Lowest level of a decomino with free, attractive and hard walls

· A B C
D E F G
H I J ·

In the union of these 10 unit squares, a particle has the energy ∫|∇ψ|² + ∮αψ², so that ∂ψ/∂n + αψ = 0 on the boundary. Here α = ∞ (hard, ψ = 0) along the right of CG and the bottom of G; α = −0.5 along the left of DH, the bottom of HIJ and the left of A; and α = 0 (free, or Neumann) on every other wall. Bound the lowest eigenvalue λ, in the continuum, and decide its sign. Also bound s = ∫ψ² over the walls with α = −0.5, for the normalized ground state.

Bounds are rounded outwards (lower ones down, upper ones up). Gaps and the bounds on s come from the printed numbers.

Along a straight run of squares, the energy per unit probability is at least the lowest level of an interval with the same length and end coefficients.

direction | runs | length | α at the ends | level ≥
along x | ABC | 3 | −0.5, ∞ | −0.185
along x | DEFG | 4 | −0.5, ∞ | −0.230
along x | HIJ | 3 | −0.5, 0 | −0.293
along y | AEI, BFJ | 3 | −0.5, 0 | −0.293
along y | CG | 2 | 0, ∞ | 0.616
along y | DH | 2 | −0.5, 0 | −0.360

No square's two runs are cheaper than H's, so slicing gives λ ≥ −0.653.

From above, try a piecewise bilinear ψ with these corner values:

 ·  4  2  1  0
10  5  2  1  0
12  7  4  0  0
18 11  6  4  ·

Summed over A to J, ∫|∇ψ|² = (40 + 6 + 6 + 174 + 78 + 48 + 4 + 370 + 154 + 112)/6 = 496/3 and ∫ψ² = (400 + 84 + 12 + 2688 + 768 + 132 + 4 + 5368 + 1840 + 496)/36 = 2948/9. The integral of ψ² is 2051/3 where α = −0.5. So λ ≤ −3177/5896 ≤ −0.5388.

Hersch's method gives each shared edge its own number p, and adds p∫ψ² over that edge to the energy on one side and −p∫ψ² on the other, which changes nothing in total. Each square then separates into intervals with these Robin coefficients at their ends (α at walls), and λ is at least the lowest square's level. The table gives each interval's two coefficients and its ground state, with rounded constants and coordinates measured within the square, and adds up the exact levels, each rounded down.

square | x ends: ground state | y ends: ground state | level ≥
A | (−0.5, 0.67): sinh(0.395(1−x) + 0.68) | (−0.38, 0): cosh(0.658(1−y)) | −0.157 − 0.434 = −0.591
B | (−0.67, 1): sinh(0.554(1−x) + 0.62) | (−0.25, 0): cosh(0.522(1−y)) | −0.307 − 0.273 = −0.580
C | (−1, ∞): (1−x) | (−0.49, 0): cosh(0.763(1−y)) | −0.582
D | (−0.5, 0.6): sinh(0.440(1−x) + 0.94) | (−0.35, 0): cosh(0.628(1−y)) | −0.194 − 0.395 = −0.589
E | (−0.6, 0.52): cosh(0.634(1−x) + 1.2) | (−0.41, 0.38): cosh(0.433(1−y) + 1.4) | −0.403 − 0.188 = −0.591
F | (−0.52, 2.06): sin(0.555(1−x) + 0.26) | (−0.79, 0.25): cosh(0.943(1−y) + 0.27) | 0.307 − 0.889 = −0.582
G | (−2.06, ∞): sinh(1.98(1−x)) | (∞, 0.49): sin(1.83y) | −3.935 + 3.356 = −0.579
H | (−0.5, 0.5): exp(−0.5x) | (−0.5, 0.35): cosh(0.585(1−y) + 0.69) | −0.250 − 0.342 = −0.592
I | (−0.5, 0.43): cosh(0.540(1−x) + 1.1) | (−0.5, 0.41): cosh(0.551(1−y) + 0.96) | −0.292 − 0.304 = −0.596
J | (−0.43, 0): cosh(0.707(1−x)) | (−0.5, 0.79): sinh(0.310(1−y) + 0.41) | −0.500 − 0.096 = −0.596

Hence λ ≥ −0.596, set by I and J. Subdividing tightens this. Each row below uses the optimal p on its grid for the lower bound, and Rayleigh–Ritz with piecewise biquadratic functions for the upper one. The best trial state's kinetic energy is 0.487. Graded parts grow as 1:3:5:… from both ends.

parts per side | numbers p | functions | lower | upper | gap/kinetic energy | time
1 | 13 | 48 | −0.592 | −0.566 | 5.3% | 8 ms
2 equal | 66 | 176 | −0.587 | −0.570 | 3.5% | 20 ms
4 graded | 292 | 672 | −0.5815 | −0.5739 | 1.6% | 40 ms
8 graded | 1224 | 2624 | −0.5786 | −0.5753 | 0.68% | 0.1 s
16 graded | 5008 | 10368 | −0.5773 | −0.5758 | 0.31% | 0.9 s

The attraction pulls λ below zero, which the bilinear trial state is the first to prove.

If α = −0.5 is changed to β, the old ground state shows that the new level is at most −0.5758 + (β + 0.5)s.

β | lower | upper | hence
−0.75 | −1.2081 | −1.2071 | s ≤ 2.53
−0.55 | −0.6876 | −0.6858 | s ≤ 2.24
−0.45 | −0.4753 | −0.4730 | s ≥ 2.01
−0.25 | −0.1321 | −0.1286 | s ≥ 1.77

The best biquadratic trial state has s = 2.13, with 49.3% along the left of DH, 47.8% along the bottom of HIJ and 2.9% along the left of A.